Is there a complete gap above band 1 of a body-centred tetragonal lattice with space group I4̄?

An atom in the infinite continuum has H = −∇² + V with

V = 2 (cos x cos z + cos y cos z) + [cos(2x + y) sin z − cos(x − 2y) sin z].

The coordinates are the phases bᵢ·r of the conventional cell's reciprocal basis, so ∇² = ∂x² + ∂y² + 0.75∂z², with energies in units of ħ²b₁²/2m. Reciprocal vectors G = (h, j, l) have integer entries with h + j + l even, and |G|² = h² + j² + 0.75l². Bound Δ = min E₂(k) − max E₁(k), over the whole Brillouin zone of the primitive cell.

Bounds are rounded outwards (lower ones down, upper ones up), and squared distances are rounded up. Percentages and bounds on Δ come from the printed numbers, unless marked “before rounding” or “by slope”.

Term by term V ≥ −(2×2 + 1×2) = −6, and subdividing the cell proves V ≥ v = −4.01. Treated as separate oscillators (uncertified), the wells give Δ ≈ 2.0.

well at (in units of π) | per primitive cell | V | curvatures κ | quanta √(2κ) | lowest level
(0, 0, 1) | 1 | −4.00 | 2.00, 2.00, 3.00 | 2.00, 2.00, 2.45 | −0.78
(0, 1, 1/2) | 1 | −2.00 | 1.50, 5.00, 5.00 | 1.73, 3.16, 3.16 | 2.03

Symmetry and time reversal leave 1/8 of the zone, a polyhedron with corners Γ = (0, 0, 0), (1/2, 1/2, 0), (1/2, −1/2, 0), (1/2, 1/2, 1/2), (1/2, −1/2, 1/2), (0, 0, 1), (7/8, 1/8, 0), (7/8, −1/8, 0), (1/8, 1/8, 1) and (1/8, −1/8, 1), where |k|² ≤ 25/32. Plane waves up to a cutoff give upper bounds. On the rest H(k) ≥ d(G) = (|G| − |k|max)² − 4.01. If every d exceeds 0.5, subtracting Σ V|G⟩⟨G|V/(d − 0.5) over them (Schur) gives a lower matrix, whose levels below 0.5 are lower bounds at every k. Where a coarse search puts the edges, the two matrices give:

G² up to | waves | least d | E₁ at (0, 0, 1) | E₂ at (1/2, 1/2, 0)
5 | 27 | (√5.75 − 0.884)² − 4.01 ≈ −1.7 | ≤ −0.97, no lower bound | ≤ 0.29, no lower bound
8 | 63 | (√9.75 − 0.884)² − 4.01 ≈ 1.0 | [−1.31, −1.12] | [−0.29, 0.01]
14 | 145 | (√15.75 − 0.884)² − 4.01 ≈ 5.5 | [−1.1567, −1.1510] | [−0.0243, −0.0215]
23.75 | 305 | (√25.75 − 0.884)² − 4.01 ≈ 13.5 | [−1.15362, −1.15357] | [−0.02295, −0.02285]

With 305 waves, the symmetry points and corners show that Δ ≤ −0.02 + 1.16 = 1.14:

k | levels for V = 0 | E₁ | E₂
Γ | 0, 7/4 (×8) | [−1.24, −1.23] | [0.40, 0.41]
(1/2, 0, 1/2) | 7/16 (×2) | [−1.19, −1.18] | [0.05, 0.06]
(1/2, 1/2, 0) | 1/2 (×2) | [−1.18, −1.17] | [−0.03, −0.02]
(1/2, 1/2, 1/2) | 11/16 (×4) | [−1.18, −1.17] | [0.08, 0.09]
(0, 0, 1) | 3/4 (×2) | [−1.16, −1.15] | [0.20, 0.21]
(7/8, 1/8, 0) | 25/32 (×4) | [−1.16, −1.15] | [0.15, 0.16]

In between, use that H(k) − |k|² is affine in k. Cut the domain into seven cells and freeze the lowest state of each centre. Its energy is at least E₁ and convex in k, so the corners prove E₁ ≤ −0.81:

corners (worst 6 cells) | top Ritz value there
Γ, (0, 0, 1), (1/8, 1/8, 1), (1/8, −1/8, 1) | −0.81, −1.09, −1.07, −1.07
Γ, (1/2, 1/2, 1/2), (1/2, −1/2, 1/2), (1/8, −1/8, 1) | −0.97, −0.85, −0.91, −0.93
Γ, (1/2, 1/2, 1/2), (1/2, −1/2, 1/2), (7/8, −1/8, 0) | −0.97, −0.85, −0.91, −0.92
Γ, (1/2, 1/2, 1/2), (1/8, 1/8, 1), (1/8, −1/8, 1) | −0.89, −0.93, −1.03, −0.97
Γ, (1/2, 1/2, 1/2), (7/8, 1/8, 0), (7/8, −1/8, 0) | −0.89, −0.92, −1.03, −0.97
Γ, (1/2, 1/2, 0), (1/2, 1/2, 1/2), (7/8, 1/8, 0) | −0.92, −1.10, −1.01, −0.95

For E₂, cut the domain afresh, and in each cell add to the lower matrix a large multiple of the projector on the centre's lowest state. That has rank one, so the least eigenvalue μ is still at most E₂. For any point c, μ − |k − c|² is concave in k, so its least value at the corners bounds the whole cell. With rounded entries this gives E₂ ≥ −0.38:

corners (worst 6 cells) | μ there | c | squared distance to c | least difference
Γ, (1/2, 1/2, 1/2), (1/2, −1/2, 1/2), (1/8, −1/8, 1) | 0.29, −0.13, −0.10, 0.05 | (0.5, 0.01, 0.5) | 0.44, 0.25, 0.27, 0.35 | −0.38
Γ, (1/2, 1/2, 1/2), (1/2, −1/2, 1/2), (7/8, −1/8, 0) | 0.21, −0.12, −0.08, −0.02 | (0.51, 0.02, 0.49) | 0.45, 0.24, 0.28, 0.34 | −0.36
Γ, (1/2, 1/2, 1/2), (7/8, 1/8, 0), (7/8, −1/8, 0) | 0.13, −0.03, 0.06, 0.00 | (0.54, 0.15, 0.2) | 0.35, 0.20, 0.15, 0.22 | −0.23
Γ, (1/2, 1/2, 1/2), (1/8, 1/8, 1), (1/8, −1/8, 1) | 0.29, −0.07, 0.13, 0.06 | (0.32, 0.23, 0.66) | 0.49, 0.13, 0.14, 0.26 | −0.20
Γ, (1/2, −1/2, 0), (1/2, −1/2, 1/2), (7/8, −1/8, 0) | 0.16, −0.06, 0.04, 0.02 | (0.49, −0.23, 0.12) | 0.31, 0.09, 0.19, 0.18 | −0.16
Γ, (1/2, 1/2, 0), (1/2, 1/2, 1/2), (7/8, 1/8, 0) | 0.16, −0.07, 0.03, 0.03 | (0.49, 0.24, 0.12) | 0.31, 0.08, 0.18, 0.18 | −0.15

Conversely, E₁ ≥ −1.15362 at (0, 0, 1) and E₂ ≤ −0.02285 at (1/2, 1/2, 0), so Δ ≤ 1.13077. The slack is the distance to that, as a share of its size. Now bisect the worst cell repeatedly, each half keeping its parent's bound if that is better. Here the corner values and distances aren't rounded. For comparison, the last column uses only that √(E + 4.01) has slope at most 1 in k, with at least as many cells.

cells | max E₁ ≤ | min E₂ ≥ | Δ ≥ | slack | time | Δ ≥, by slope
7 + 7 | −0.81 | −0.37 | 0.44 | 61% | 1.1 s | −3.51
40 + 40 | −1.01 | −0.08 | 0.93 | 18% | 11 s | −1.78
200 + 200 | −1.121 | −0.024 | 1.097 | 3.0% | 60 s | −0.42
800 + 200 | −1.1511 | −0.0233 | 1.1278 | 0.26% | 87 s | 0.26

So 1.1278 ≤ Δ ≤ 1.13077, and the gap is complete. Before rounding, the cutoff's uncertainty in the two levels behind the upper bound makes up 4.8% of this interval. Discarding the cells whose bounds rule them out puts the minimum within 0.078 of (1/2, −1/2, 0), up to symmetry. The oscillator estimate is about 1.8 times the gap.

The same proof at other depths gives:

V scaled by | max E₁ | min E₂ | Δ
0.25 | [0.45, 0.49] | [0.45, 0.48] | [−0.04, 0.03]
0.5 | [−0.02, 0.01] | [0.37, 0.38] | [0.36, 0.40]
0.75 | [−0.56, −0.53] | [0.21, 0.22] | [0.74, 0.78]
1 | [−1.15362, −1.1511] | [−0.0233, −0.02285] | [1.1278, 1.13077]